Grand potential of free fermions on the bilayer honeycomb lattice with two types of bond at T = 1

The infinite bilayer honeycomb lattice has sites A, B, C and D in each cell (r₁,r₂). With a bare letter meaning cell 0, the bonds of type 1 are the translates of A–C, A–C(−1,0), A–C(0,−1), B–D, B–D(−1,0) and B–D(0,−1); those of type 2 are the translates of A–B and C–D. Spinless fermions hop with the one-particle matrix h, whose elements are −2 on type 1 and −1 on type 2, with site energies 2 on A and 0 on B, C, D measured from the chemical potential. With Boltzmann's constant 1, bound W = 1/4 − T ln 2 − Ω, where Ω is the grand potential per site.

Bounds are rounded outwards (lower ones down, upper ones up), and the gaps between them come from the printed numbers.

Over h's eigenvalues ε, Ω = ⟨ε⟩/2 − T⟨ln 2cosh(ε/2T)⟩. So W is the mean of g(x) = ln cosh((1/2)√x) over the spectrum of x = h². As a sum of T ln(1 + x/ν²) over Matsubara frequencies ν, g has derivatives of alternating sign. The absolute entries of h map the site weights (6, 3, 5, 3) to (45, 24, 39, 23), at most 8 times as much, so x ≤ 64.

Summing the squares in a row of hᵏ gives the diagonal of h²ᵏ.
At A, h²: 4×2² + 1² = 17; h⁴: 17² + 12×4² + 2² = 485; h⁶: 60² + 3×54² + 41² + 9×16² + 6×12² + 9×8² = 17773; h⁸: 485² + 6×200² + 3×192² + 3×184² + 108² + 6×64² + 24×32² + 6×16² = 749737.
At B, h²: 3×2² + 1² = 13; h⁴: 13² + 9×4² + 2² = 317; h⁶: 3×46² + 41² + 3×16² + 6×12² + 6×8² + 3×4² + 2² = 10097; h⁸: 317² + 3×176² + 6×152² + 108² + 3×64² + 18×32² + 6×16² + 3×8² = 376153.
At C, h²: 3×2² + 1² = 13; h⁴: 13² + 12×4² = 361; h⁶: 3×54² + 37² + 24² + 3×16² + 6×12² + 12×8² + 3×4² = 13141; h⁸: 361² + 3×192² + 3×176² + 6×168² + 6×64² + 48² + 18×32² + 12×16² = 551569.
At D, h²: 3×2² + 1² = 13; h⁴: 13² + 9×4² = 313; h⁶: 3×46² + 37² + 3×16² + 6×12² + 9×8² = 9925; h⁸: 313² + 3×184² + 6×152² + 3×64² + 48² + 12×32² + 12×16² + 3×8² = 368305.

For k = 0, 1, …, the moments mₖ = ⟨xᵏ⟩ begin 1, 14, 369, 12734, 511441, 22532414, 1054240929, 51412677134. The means of (64 − x)xᵏ begin 50, 527, 10882, 303535, 10199810, 387833567.

A Gauss, Radau or Lobatto rule replaces the spectrum by a few weighted nodes with the same moments up to order K, fixing none, one or both ends of x's range as nodes. The others are the roots of a polynomial that is orthogonal under the weight which vanishes at those ends. The rule integrates a Hermite interpolant of g, whose remainder has one sign, so rules with a node at 0 give lower bounds and the others upper bounds.
K = 1: Lobatto gives (25/32) g(0) + (7/32) g(64), so W ≥ 0.723.
   Gauss gives g(14), so W ≤ 1.202.
K = 2: Radau gives (173/369) g(0) + (196/369) g(369/14), so W ≥ 0.998.
   Radau gives 0.9353 g(527/50) + (173/2673) g(64) ≈ 0.906 + 0.214, so W ≤ 1.120.
K = 3: Lobatto gives 0.3825 g(0) + 0.5887 g(20.65) + 0.02880 g(64) ≈ 0 + 0.936 + 0.095, so W ≥ 1.031.
   Gauss, from the roots of 173x² − 7568x + 42115, gives 0.7568 g(6.544) + 0.2432 g(37.20) ≈ 0.500 + 0.574, so W ≤ 1.074.
K = 4: Radau, from the roots of 42115x² − 2461328x + 26566973, gives 0.2879 g(0) + 0.5840 g(14.29) + 0.1281 g(44.16) ≈ 0 + 0.712 + 0.337, so W ≥ 1.049.
   Radau, from the roots of 38053x² − 1348848x + 5935003, gives 0.6674 g(5.148) + 0.3181 g(30.30) + 0.01448 g(64) ≈ 0.3602 + 0.6563 + 0.0479, so W ≤ 1.065.
K = 5: Lobatto, from the roots of x² − 49.88x + 454.0, gives 0.2511 g(0) + 0.5628 g(11.98) + 0.1782 g(37.90) + 0.007876 g(64) ≈ 0 + 0.6013 + 0.4254 + 0.0260, so W ≥ 1.0527.
   Gauss, from the roots of 478051x³ − 35238409x² + 620892589x − 1777024759, gives 0.53646 g(3.5386) + 0.386637 g(21.6476) + 0.07690 g(48.53) ≈ 0.20883 + 0.63513 + 0.21463, so W ≤ 1.0586.

Gaps are relative to the last row's midpoint, W ≈ 1.06, and some odd K are skipped.
K | W ≥ | W ≤ | gap/W
6 | 1.0549 | 1.0573 | 0.23%
7 | 1.05547 | 1.05641 | 0.089%
8 | 1.05584 | 1.05622 | 0.036%
10 | 1.055979 | 1.056042 | 0.0059%
12 | 1.056003 | 1.056014 | 0.0010%
14 | 1.0560071 | 1.0560091 | 0.00019%
15 | 1.05600753 | 1.05600834 | 7.6×10⁻⁵%
These rules and 20 exact moments took 0.2 s. The high-temperature series begins 7/4 − 123/64 + 6367/1440 − 1242071/92160 ≈ −9.228, with growing terms. Over a range of T, K = 8 gives:
T | W ≥ | W ≤
4 | 0.411113 | 0.411114
2 | 0.715864 | 0.715866
1 | 1.05584 | 1.05622
1/2 | 1.3120 | 1.3194
1/4 | 1.456 | 1.482

Now reverse the hopping's sign on the A–C(−1,0) bonds.
At A, h²: 4×2² + 1² = 17; h⁴: 17² + 11×4² + 2² = 469; h⁶: 60² + 2×54² + 50² + 33² + 9×16² + 2×12² + 8×8² + 4×4² = 16189.
At B, h²: 3×2² + 1² = 13; h⁴: 13² + 8×4² + 2² = 301; h⁶: 2×46² + 42² + 33² + 3×16² + 2×12² + 6×8² + 7×4² + 2² = 8641.
At C, h²: 3×2² + 1² = 13; h⁴: 13² + 11×4² = 345; h⁶: 2×54² + 50² + 29² + 24² + 3×16² + 2×12² + 12×8² + 7×4² = 11685.
At D, h²: 3×2² + 1² = 13; h⁴: 13² + 8×4² = 297; h⁶: 2×46² + 42² + 29² + 3×16² + 2×12² + 8×8² + 4×4² = 8469.
The moments become 1, 14, 353, 11246, 403825, 15639774, …, first differing at m₂. With the same K for both models, it takes K = 5 to prove that this lowers Ω, by W ≥ 1.0625 against the old bound, W ≤ 1.0586.